Bounds from concavity in the ionic Hubbard model on the two-leg ladder at n = 1

Spin-½ electrons move on an infinite one-dimensional lattice with sites A, B, C and D in each cell. Each cell's bonds, with the far end's cell offset in brackets, are of two types:
  α (legs): A–C, B–D, C–A(1), D–B(1), with t = 1
  β (rungs): A–B, C–D, with t = 0.7
Each site has three bonds.

  H = −Σ_bonds t T_ij + Σ_sites [(U/2) q_i² + ε q_i],

with T_ij = Σ_σ (c†_iσ c_jσ + h.c.) and q_i = n_i − 1. Here U = 8; ε = −0.5 on A and D; ε = 0.5 on B and C. There is n = 1 electron per site, and e is the ground-state energy per site. What do energy bounds at other values of U prove about w = ⟨∂H/∂U⟩ per site, in any ground state at U = 8?

Bounds on e and w are rounded outwards (lower ones down, upper ones up). Gaps come from the printed numbers.

Here w = 0.25⟨q_i² on A and D⟩ + 0.25⟨q_i² on B and C⟩, averaged over equivalent terms. The ground state at U = 8 is a trial state at any other U, so e(U) ≤ e(8) + (U − 8)w. A lower bound at a larger U therefore limits w from below, and one at a smaller U from above.

Lower bounds come from Anderson's argument. In a symmetry-averaged state equivalent terms have equal means, so one cell of H − μ Σ q_i has the same mean as any cluster operator h with the same total coefficient for each type of term. That mean is at least the lowest level of h over all particle numbers. The equivalent sites are A ~ D and B ~ C. The coefficients are optimized on the sites A0 C0 D0 A1, and then on A0 B0 C0 D0 A1 B1 C1 D1, there with T_ij and S_i·S_j allowed on further pairs (S_i the spin at i), in 9 s a point. Sites are named by position, so B1 is site B of cell 1. Upper bounds are from matrix-product states of bond dimension up to 56. The gap between the two is given relative to the energy that the upper bound gains over uncorrelated sites, filled at random so as to minimize just the on-site terms. These have energy 0.

At U = 8, with sites numbered from 1 as listed, the coefficients on four sites, at μ = 0.83, round to
  h = −4(T_12 + T_24)/2 − 1.4 T_23 + 7.37(q_1² + q_4²)/2 + 0.63 q_3² + 8 q_2² − 1.97(q_1 + q_4)/2 − 0.69 q_3 − 0.66 q_2.
With 0, 1, 2, … electrons the lowest levels are about 19.32, 9.02, 2.90, −0.91, −2.320, −2.326, −0.42, 3.82, 12.68. The proved minimum gives e ≥ −2.3260/4 ≥ −0.582. A separate certificate, not shown, has less rounded coefficients, and its own minimum over all particle numbers gives −0.581.

At U = 16, the coefficients on four sites, at μ = 0.86, round to
  h = −4(T_12 + T_24)/2 − 1.4 T_23 + 15.42(q_1² + q_4²)/2 + 0.58 q_3² + 16 q_2² − 2.07(q_1 + q_4)/2 − 0.65 q_3 − 0.72 q_2.
The levels are about 35.44, 17.71, 8.08, 0.10, −1.219, −1.210, 4.75, 12.32, 28.56. The proved minimum gives e ≥ −1.2188/4 ≥ −0.305.

The table's other lower bounds, including all those on 8 sites, come from separate certificates that are not shown. Unless stated otherwise, what follows uses the better lower bound in each row.
U | lower bound, 4 sites | lower bound, 8 sites | upper bound | gap
0 | −1.656 | −1.534 | – | –
2 | −1.233 | −1.054 | – | –
4 | −0.937 | −0.733 | −0.647 | 13%
6 | −0.727 | −0.536 | – | –
8 | −0.581 | −0.414 | −0.371 | 12%
12 | −0.403 | −0.279 | – | –
16 | −0.305 | −0.210 | −0.194 | 8.2%
24 | −0.204 | −0.140 | – | –
32 | −0.153 | −0.105 | – | –

The chords from U = 8 are:
  to 0: w ≤ (−0.371 + 1.534)/8 ≤ 0.146
  to 2: w ≤ (−0.371 + 1.054)/6 ≤ 0.114
  to 4: w ≤ (−0.371 + 0.733)/4 ≤ 0.091
  to 6: w ≤ (−0.371 + 0.536)/2 ≤ 0.083
  to 12: w ≥ (−0.279 + 0.371)/4 ≥ 0.023
  to 16: w ≥ (−0.210 + 0.371)/8 ≥ 0.020
  to 24: w ≥ (−0.140 + 0.371)/16 ≥ 0.014
  to 32: w ≥ (−0.105 + 0.371)/24 ≥ 0.011
So 0.023 ≤ w ≤ 0.083, from U = 12 and 6. The trial state has 0.041 (uncertified). With four sites the range is 0.010 to 0.142.

At U = 4 the best chords go to 8 and 2: w ≥ (−0.414 + 0.647)/4 ≥ 0.058 and w ≤ (−0.647 + 1.054)/2 ≤ 0.204, against 0.113 in the trial state.
At U = 16 the best chords go to 24 and 12: w ≥ (−0.140 + 0.194)/8 ≥ 0.006 and w ≤ (−0.194 + 0.279)/4 ≤ 0.022, against 0.012 in the trial state.
Thus w falls by at least 0.036 from U = 4 to 16. Concavity also fills in the table: e(10) is at least the average of −0.414 and −0.279, so at least −0.347, and at most −0.371 + 2 × (0.083) ≤ −0.205.